Is the CCSD density matrix that of any state? ClSiP with Si–P at 2.8 Å, (6e, 6o)

The model geometry is linear, with these bond lengths in Å: Si–P 1.95; Si–Cl 2.03. From there Si–P is set to 2.8 Å, the pieces moving rigidly. H is the Coulomb Hamiltonian of 6 electrons in the 6 natural orbitals of a ¹A₁ CASSCF/cc-pVDZ solution, with 20 inner orbitals (12 a₁, 4 b₁, 4 b₂) kept full. This finite model is defined by its integrals in double precision, and its lower bounds say nothing about the continuum.

Orbitals (C2v labels; main atomic weights):
1 (a₁): σ(Si–P); Si 3s 54%, P 3p 24%
2 (b₁), 3 (b₂): π(Si–P); P 3p 68%, Si 3p 31%
4 (b₁), 5 (b₂): π*(Si–P); Si 3p 63%, P 3p 32%
6 (a₁): σ*(Si–P); P 3p 71%, Si 3s 22%

The determinant Φ with occupations |222000⟩ lies at −1088.9754 hartree. E is H's lowest singlet eigenvalue, in millihartree (mEh) from there, and −E will be called the correlation energy. Which positivity conditions do the CCSD moments break, and does that take the CCSD energy below E?

Energy bounds are rounded outwards (lower ones down, upper ones up), and the Hartree–Fock, MP2, CCSD and CCSD(T) energies towards E. The bounds' gaps, and the percentages that follow, come from the printed numbers.

⟨H⟩ is linear in the one- and two-electron density matrices (the moments), so its minimum under conditions that every state obeys is a lower bound, here certified in interval arithmetic. The minimizing moments are called the optimum. With annihilators a, occupations n = a†a and their total N, ⟨B†B⟩ ≥ 0 for any linear combination B of monomials aa (D), a†a† (Q) or a†a (G). For aaa (T1) or a†aa (T2), the three-electron terms cancel in ⟨B†B + BB†⟩ ≥ 0. The moments are spin-invariant, and obey the sum rules ⟨X(N − 6)⟩ = ⟨XS_z⟩ = 0 for X = 1 or a†a.

Full CI (55 ¹A₁ functions) gives a state Ψ with the leading weights |222000⟩ 0.674, |202200⟩ 0.056, |220020⟩ 0.056, |211110⟩ 0.051, |112101⟩ 0.037, |121011⟩ 0.037. Ψ proves E ≤ −147.14 and is numerically exact, so a lower bound's gap to that is its own slack. MP2, CCSD (iterated from the CISD amplitudes) and CCSD(T) are floating-point values for the same H, on the restricted Hartree–Fock solution that Φ relaxes to. Its HOMO–LUMO gap is 0.26 hartree. In mEh from Φ, it lies at −26.06, MP2 at −103.87, CCSD at −131.90 and CCSD(T) at −144.16.

The CCSD moments are symmetrized matrix elements between its left (Λ) and right states. They obey the sum rules and give its energy, but since the two states differ, squares need not be positive. Like the optima, they are uncertified. In this selection, n with no arrow counts both spins, and S is an orbital's spin.
rounded mean of | Ψ | CCSD | DQG+T1+T2 | DQG
n₁ | 1.838 | 1.885 | 1.829 | 1.821
n₂, n₃ | 1.701 | 1.804 | 1.687 | 1.661
n₄, n₅ | 0.287 | 0.177 | 0.300 | 0.309
n₆ | 0.185 | 0.154 | 0.198 | 0.239
a†₄↑a†₄↓a₂↓a₂↑ | −0.240 | −0.201 | −0.236 | −0.249
a†₆↑a†₆↓a₁↓a₁↑ | −0.105 | −0.090 | −0.105 | −0.083
a†₆↑a†₆↓a₂↓a₂↑ | −0.088 | −0.108 | −0.093 | −0.101
S₂·S₃ | −0.039 | −0.029 | −0.039 | −0.062
S₁·S₂ | −0.036 | −0.029 | −0.038 | −0.037

An eigenvalue is the least value of a condition's mean square over B with coefficients of norm 1. For the CCSD moments:
condition | eigenvalue | its operator B
D | −0.0032 | 0.69 a₅↓a₄↑ − 0.69 a₅↑a₄↓ + 0.15 a₃↓a₂↑ − 0.15 a₃↑a₂↓ + …
Q | −0.0029 | 1.00 a†₂↑a†₃↑ + …
G | −0.0041 | 0.50 a†₂↑a₅↑ + 0.50 a†₂↓a₅↓ + 0.50 a†₃↑a₄↑ + 0.50 a†₃↓a₄↓ + …
T1 | −0.0036 | 0.90 a₆↑a₃↑a₂↑ − 0.31 a₅↑a₂↑a₁↑ + 0.31 a₄↑a₃↑a₁↑ + …
T2 | −0.012 | 0.43 n₅↑a₃↑ + 0.38 n₅↓a₃↑ − 0.26 a†₃↓a₅↓a₅↑ − 0.25 a†₁↓a₆↓a₃↑ − 0.25 a†₁↑a₆↑a₃↑ + …

CCSD violates D, for example on orbitals 4, 5 [π*(Si–P)]. For B = a₅↑a₄↑, B†B = n₄↑n₅↑ has the mean 0.025 in Ψ, but −0.002 in CCSD.

CCSD violates Q, for example on orbitals 2, 3 [π(Si–P)]. For B = a†₂↑a†₃↑, B†B = (1−n₂↑)(1−n₃↑) = 1 − n₂↑ − n₃↑ + n₂↑n₃↑ has the mean 0.027 in Ψ, but −0.002 in CCSD.

CCSD violates G, for example on orbitals 2, 3 [π(Si–P)] and 4, 5 [π*(Si–P)]. Take B₁ = a†₄↑a₃↓ and B₂ = a†₂↑a₅↓.
rounded mean of | Ψ | CCSD
B₁†B₁ = n₃↓(1−n₄↑) = n₃↓ − n₃↓n₄↑ | 0.7457 | 0.8239
B₂†B₂ = (1−n₂↑)n₅↓ = n₅↓ − n₂↑n₅↓ | 0.0385 | 0.0101
B₁†B₂ = a†₃↓a₄↑a†₂↑a₅↓ = −a†₂↑a†₃↓a₅↓a₄↑ | 0.1181 | 0.1028
In the last column the cross term's size exceeds the Cauchy–Schwarz limit √(0.8239×0.0101) = 0.0912. For B = B₁ − 7B₂, ⟨B†B⟩ = 0.8239 + 49×0.0101 − 14×0.1028 = −0.1204, against 0.9788 in Ψ.

CCSD violates T1, for example on orbitals 1 [σ(Si–P)], 2, 3 [π(Si–P)], 4, 5 [π*(Si–P)] and 6 [σ*(Si–P)]. Take B₁ = a₅↑a₂↑a₁↑, B₂ = a₄↑a₃↑a₁↑ and B₃ = a₆↑a₃↑a₂↑ (braces are anticommutators).
rounded mean of | Ψ | CCSD
{B₁†, B₁} = n₁↑n₂↑n₅↑ + (1−n₁↑)(1−n₂↑)(1−n₅↑) = 1 − n₁↑ − n₂↑ − n₅↑ + n₁↑n₂↑ + n₁↑n₅↑ + n₂↑n₅↑ | 0.0910 | 0.0714
{B₂†, B₂} = n₁↑n₃↑n₄↑ + (1−n₁↑)(1−n₃↑)(1−n₄↑) | 0.0910 | 0.0714
{B₃†, B₃} = n₂↑n₃↑n₆↑ + (1−n₂↑)(1−n₃↑)(1−n₆↑) | 0.0450 | 0.0293
{B₁†, B₂} = [n₁↑ + (1−n₁↑)]a†₂↑a†₅↑a₄↑a₃↑ = a†₂↑a†₅↑a₄↑a₃↑ | −0.0747 | −0.0606
{B₁†, B₃} = −[n₂↑ + (1−n₂↑)]a†₁↑a†₅↑a₆↑a₃↑ = −a†₁↑a†₅↑a₆↑a₃↑ | 0.0525 | 0.0460
{B₂†, B₃} = [n₃↑ + (1−n₃↑)]a†₁↑a†₄↑a₆↑a₂↑ = a†₁↑a†₄↑a₆↑a₂↑ | −0.0525 | −0.0460
For B = B₁ − B₂ − 3B₃, the last column gives ⟨B†B + BB†⟩ = 0.0714 + 0.0714 + 9×0.0293 + 2×0.0606 − 6×0.0460 − 6×0.0460 = −0.0243, against 0.1064 in Ψ.

CCSD violates T2, for example on orbitals 1 [σ(Si–P)] and 2, 3 [π(Si–P)]. Take B₁ = a†₃↓a₂↑a₁↑, B₂ = a†₂↓a₃↑a₁↑ and B₃ = a†₁↓a₃↑a₂↑.
rounded mean of | Ψ | CCSD
{B₁†, B₁} = n₁↑n₂↑(1−n₃↓) + (1−n₁↑)(1−n₂↑)n₃↓ = n₃↓ + n₁↑n₂↑ − n₁↑n₃↓ − n₂↑n₃↓ | 0.0726 | 0.0619
{B₂†, B₂} = n₁↑(1−n₂↓)n₃↑ + (1−n₁↑)n₂↓(1−n₃↑) | 0.0726 | 0.0619
{B₃†, B₃} = (1−n₁↓)n₂↑n₃↑ + n₁↓(1−n₂↑)(1−n₃↑) | 0.0256 | 0.0139
{B₁†, B₂} = −[n₁↑ + (1−n₁↑)]a†₂↑a†₂↓a₃↓a₃↑ = −a†₂↑a†₂↓a₃↓a₃↑ | −0.0145 | −0.0219
{B₁†, B₃} = [n₂↑ + (1−n₂↑)]a†₁↑a†₁↓a₃↓a₃↑ = a†₁↑a†₁↓a₃↓a₃↑ | 0.0249 | 0.0252
{B₂†, B₃} = −[n₃↑ + (1−n₃↑)]a†₁↑a†₁↓a₂↓a₂↑ = −a†₁↑a†₁↓a₂↓a₂↑ | −0.0249 | −0.0252
For B = B₁ − B₂ − 3B₃, the last column gives ⟨B†B + BB†⟩ = 0.0619 + 0.0619 + 9×0.0139 + 2×0.0219 − 6×0.0252 − 6×0.0252 = −0.0097, against 0.1058 in Ψ.

The lower bounds L are:
conditions | L | gap over −E | seconds
DQ | −894.10 | 508% | 0.02
DQG | −164.80 | 12% | 0.04
DQG+T1 | −156.42 | 6.3% | 0.06
DQG+T1+T2 | −151.24 | 2.8% | 0.2
Each comes with an identity ⟨H⟩ − L = a sum of squares, which holds for any moments that obey the sum rules. Split by condition, the certificates found give, in mEh:
certificate | moments | D | Q | G | T1 | T2 | rounding | ⟨H⟩ − L
DQ | Ψ | 380.45 | 366.51 | – | – | – | 0.00 | 746.96
DQ | CCSD | 386.72 | 375.49 | – | – | – | −0.01 | 762.20
DQG | Ψ | 1.30 | 2.31 | 14.04 | – | – | 0.01 | 17.66
DQG | CCSD | 2.37 | 3.01 | 27.52 | – | – | 0.00 | 32.90
DQG+T1 | Ψ | 0.36 | 1.21 | 4.33 | 3.37 | – | 0.01 | 9.28
DQG+T1 | CCSD | 1.18 | 0.83 | 18.63 | 3.88 | – | 0.00 | 24.52
DQG+T1+T2 | Ψ | 0.30 | 0.07 | 1.81 | 0.03 | 1.87 | 0.02 | 4.10
DQG+T1+T2 | CCSD | 0.91 | 0.45 | 10.31 | 0.17 | 7.52 | −0.02 | 19.34

CCSD is at least 15.24 mEh above E (about 10% of −E), although no state has its moments. CCSD(T) is at least 2.98 mEh above E (about 2.0% of −E). MP2 is at least 43.27 mEh above E (about 29% of −E).